Do 5dπ and 5fδ cross in PN²¹⁺?

An electron in ℝ³ has H = −½Δ − 15/r_A − 7/r_B in atomic units, with A and B fixed R apart. In ξ = (r_A+r_B)/R and η = (r_B−r_A)/R, the level 5dπ has axial angular momentum m = 1, 2 nodes in ξ and one node in η, and 5fδ has m = 2, one node in ξ and one node in η (the names are those of the united atom). Are their energies E(R) ever equal?

Bounds are rounded outwards (lower ones down, upper ones up). The column "apart by at least" and the percentage come from the printed bounds.

5dπ starts from charge 22's 5d as −242/25 − (484/125)R². 4pπ and 5dπ never cross, so at large R they end at −225/32 (n = 4 on A) and −9/2 (n = 5 on A), 5dπ with parabolic numbers n₁ = 2, n₂ = 1. There it is about −9/2 − 7/R + 7/(2R²).
5fδ starts from charge 22's 5f as −242/25. 4dδ and 5fδ never cross, so at large R they end at −225/32 (n = 4 on A) and −9/2 (n = 5 on A), 5fδ with parabolic numbers n₁ = 1, n₂ = 1. There it is about −9/2 − 7/R.
These series put 5dπ lower at small R and 5fδ lower at large R.

With E = −2p²/R², 2r_Ar_B(H−E) is the sum of X = −∂(ξ²−1)∂ + m²/(ξ²−1) + p²(ξ²−1) − 22Rξ on ξ > 1 and Y = −∂(1−η²)∂ + m²/(1−η²) + p²(1−η²) − 8Rη on |η| < 1. 5dπ pairs X's third eigenvalue α with Y's second β, and 5fδ the second with the second. As α + β grows with p and vanishes at the level, a level is above a trial energy exactly when its α + β > 0 there. On Laguerre and Legendre series, X and Y are diagonal plus a sum of squares. Dropping the squares beyond a cut gives exact floors under α and β, and zeroing the coefficients beyond it gives ceilings.
At R = 0.4 and p = 0.879, 5dπ has α ≤ −6.59 and β ≤ 6.57, so α + β ≤ −0.02; 5fδ has α ≥ −12.45 and β ≥ 12.51, so α + β ≥ 0.06. So 5dπ < −2(0.879/0.4)² < 5fδ.
At R = 0.6 and p = 1.3, 5dπ has α ≥ −7.14 and β ≥ 7.24, so α + β ≥ 0.1; 5fδ has α ≤ −13.3 and β ≤ 13.2, so α + β ≤ −0.1. So 5fδ < −2(1.3/0.6)² < 5dπ.
Hence they cross between 0.4 and 0.6. At 0.6, cuts at N Laguerre and L Legendre terms give:
N | L | 5fδ | 5dπ | apart by at least | time
4 | 3 | [−10.10, −9.45] | [−9.93, −9.25] | overlap | 10 ms
5 | 5 | [−9.477, −9.475] | [−9.339, −9.335] | 0.136 | 10 ms
5 | 7 | [−9.476, −9.475] | [−9.336, −9.335] | 0.139 | 10 ms

Bisecting [0.4, 0.6], with cuts that enclose each level to 1/30 of their difference before rounding:
R | 5dπ | 5fδ | lower | N, L (each the larger of the two levels')
0.5 | [−9.525, −9.523] | [−9.562, −9.560] | 5fδ | 5, 6
0.45 | [−9.607, −9.606] | [−9.595, −9.594] | 5dπ | 6, 6
0.48 | [−9.559, −9.558] | [−9.576, −9.575] | 5fδ | 6, 6
0.46 | [−9.5911, −9.5909] | [−9.5885, −9.5884] | 5dπ | 6, 6
0.47 | [−9.5750, −9.5749] | [−9.5820, −9.5819] | 5fδ | 6, 6
0.465 | [−9.5831, −9.5830] | [−9.5853, −9.5852] | 5fδ | 6, 6
0.462 | [−9.58785, −9.58782] | [−9.58718, −9.58717] | 5dπ | 7, 6
0.464 | [−9.5847, −9.5846] | [−9.5859, −9.5858] | 5fδ | 7, 6
0.463 | [−9.58624, −9.58623] | [−9.58654, −9.58652] | 5fδ | 7, 7
A crossing lies in [0.462, 0.463], a range of 0.22%. The product RE falls as R grows, by the virial theorem, so the energy there is between 0.463×(−9.5863)/0.462 ≥ −9.608 and 0.462×(−9.5878)/0.463 ≤ −9.567, using long cuts for 5dπ's floor at 0.463 and its ceiling at 0.462.

There, uncertified, 5dπ has kinetic energy 8.85, ⟨ξ⟩ = 3.26 and ⟨η⟩ = −0.06 in its eigenfunctions of X and Y, and 5fδ has 9.29, 3.81 and −0.001, so the slopes differ by 0.44/0.462 ≈ 0.95.

Since RE falls, on a stretch [x, y] the difference 5dπ − 5fδ is at least (y × 5dπ's floor at y − x × 5fδ's ceiling at x)/y:
on [1.129, 1.2], (1.129×8.76 − 1.2×8.15)/1.2 ≥ 0.0917;
on [1.066, 1.129], (1.066×8.86 − 1.129×8.28)/1.129 ≥ 0.0855;
on [1.011, 1.066], (1.011×8.94 − 1.066×8.4)/1.066 ≥ 0.0787;
on [0.962, 1.011], (0.962×9.01 − 1.011×8.5)/1.011 ≥ 0.0733;
on [0.919, 0.962], (0.919×9.08 − 0.962×8.6)/0.962 ≥ 0.0741;
on [0.881, 0.919], (0.881×9.13 − 0.919×8.68)/0.919 ≥ 0.0724;
on [0.848, 0.881], (0.848×9.17 − 0.881×8.76)/0.881 ≥ 0.0665;
on [0.6, 0.6054], (0.6×9.47 − 0.6054×9.33)/0.6054 ≥ 0.0555.
With 15 more such stretches, not shown, that excludes a crossing from 0.6 to 1.2.